SU(4) electrons at fillings 2/5, 2/3 and 5/2 of graphene's N = 1 Landau level, with softened Coulomb repulsion

Electrons with four degenerate flavours on the infinite plane are confined to graphene's N = 1 Landau level, with ν particles per flux quantum. Lengths are in magnetic lengths ℓ, and energies in e²/ℓ. The Coulomb law is softened over a length 1.5. The pair potential is v(r) = 1/√(r² + 2.25), with transform v̂(k) = 2π exp(−1.5k)/k. The level's form factor is F = 1 − (1/4)x, with x = k². We bound ε, the least interaction energy per particle less the uniform mean field, over all flavour states, in this projected model.

Bounds are rounded outwards: lower ones and their terms down, and upper ones (the trial states' energies) up. Gaps and percentages come from the printed numbers.

The guiding centres Rⱼ have a structure factor s = ⟨|Σⱼ exp(ik·Rⱼ)|²⟩/N ≥ 0, averaged over angles and without the mean density's peak. Write x = k² and [f] = ∫s f exp(−x/2) dx. A particle has on average aₘ = 2ν − 2(−1)ᵐ + [Lₘ] ≥ 0 partners of relative angular momentum m, with Laguerre's Lₘ(x). Swapping a pair's flavours gives −(−1)ᵐ, so the SU(4) generators' structure factor, also nonnegative, has moments [Lₘ]′ = 15/2 − (5/4)aₘ for even m and −15/2 + (3/4)aₘ for odd m. Pairs of holes can't be negative in number either, so aₘ ≥ 20 − 40/ν for odd m and 12 − 24/ν for even m. With U = (1 − (1/4)x)² v̂/(4π), ε = ε₀ + [U]/2, where ε₀ = −½∫U exp(−x/2) dx = −0.221535, rounded down. Since s ≥ 0, any W ≤ U has [W] ≤ [U], and any Y ≥ 0 has [Y] ≥ 0. A certificate is a W whose moment the constraints bound from below. Interval arithmetic proves each inequality for all x > 0.

ν = 2/5.
W = 0.011088L₀ + 0.004656L₁ + 0.001339L₂ + 0.000211L₃ = 0.017294 − 0.007967x + 0.001972x²/2 − 0.000211x³/6 ≤ U

x | 0.5 | 1 | 2 | 3.1 | 4 | 7 | 12.9
U | 0.1874 | 0.0628 | 0.0106 | 0.0010 | 0 | 0.0020 | 0.0032
W | 0.0136 | 0.0103 | 0.0050 | 0.0010 | −0.0010 | −0.0022 | 0.0031

So [W] = 0.01512 − 0.034588ν + 0.011088a₀ + 0.004656a₁ + 0.001339a₂ + 0.000211a₃, and ε ≥ −0.22154 + 0.00064 = −0.22090.

ν = 2/3. No short certificate was found that gains much.

ν = 5/2. No short certificate was found that gains much.

Upper bounds come from Hartree–Fock states with full flavours and one partly filled. Uniform occupation f of a flavour gives its particles fε₀.

State | ν = 2/5 | ν = 2/3 | ν = 5/2
uniform occupation | −0.0886 | −0.1476 | −0.19938
stripes | −0.1922 (period 4.8) | −0.2043 (period 4.9) | −0.21679 (period 4.7)
triangular Wigner crystal | −0.2018 | −0.2112 (of holes) | −0.21773
triangular crystal of 2-particle bubbles | −0.1979 | −0.2067 (of holes) | −0.21768
triangular crystal of 3-particle bubbles | −0.1872 | −0.1977 (of holes) | −0.21684

Optimized lower bounds follow, first from the pair constraints up to a given m, and last with one group of them left out.

Constraints | ν = 2/5 | ν = 2/3 | ν = 5/2 | Time
s ≥ 0 alone | −0.2216 | −0.2216 | −0.22154 | –
m ≤ 1 | −0.2213 | −0.2216 | −0.22154 | 0.05 s
m ≤ 3 | −0.2209 | −0.2216 | −0.22154 | 0.06 s
m ≤ 5 | −0.2209 | −0.2216 | −0.22154 | 0.1 s
m ≤ 7 | −0.2209 | −0.2216 | −0.22154 | 0.1 s
m ≤ 11 | −0.2209 | −0.2216 | −0.22154 | 0.2 s
m ≤ 15 | −0.2209 | −0.2216 | −0.22154 | 0.2 s
m ≤ 19 | −0.2209 | −0.2216 | −0.22154 | 0.2 s
m ≤ 19 without aₘ ≥ 0 | −0.2216 | −0.2216 | −0.22154 | –
m ≤ 19 without the flavour channel | −0.2209 | −0.2216 | −0.22154 | –
m ≤ 19 without hole pairs | – | – | −0.22154 | –

With gaps relative to the best trial energy:
At ν = 2/5, −0.2209 ≤ ε ≤ −0.2018 (9.5%); at maximal polarization, the pair constraints of the one partly filled flavour give ε ≥ −0.2204.
At ν = 2/3, −0.2216 ≤ ε ≤ −0.2112 (4.9%); at maximal polarization, the pair constraints of the one partly filled flavour give ε ≥ −0.2201.
At ν = 5/2, −0.22154 ≤ ε ≤ −0.21773 (1.7%); at maximal polarization, the pair constraints of the one partly filled flavour give ε ≥ −0.22151.

The first amplitudes at the relaxations' optima are uncertified, and 0 means under 0.0005. They're left out for ν = 2/3 and ν = 5/2.

m | 0 | 1 | 2 | 3 | 4 | 5 | 6 | 7
pseudopotential Vₘ | 0.404 | 0.337 | 0.289 | 0.255 | 0.229 | 0.209 | 0.193 | 0.180
ν = 2/5: aₘ with pair constraints | 0 | 0 | 0 | 0.07 | 5.83 | 0 | 0 | 0
in the best trial state | 0 | 0.59 | 0 | 2.01 | 0 | 2.12 | 0 | 1.28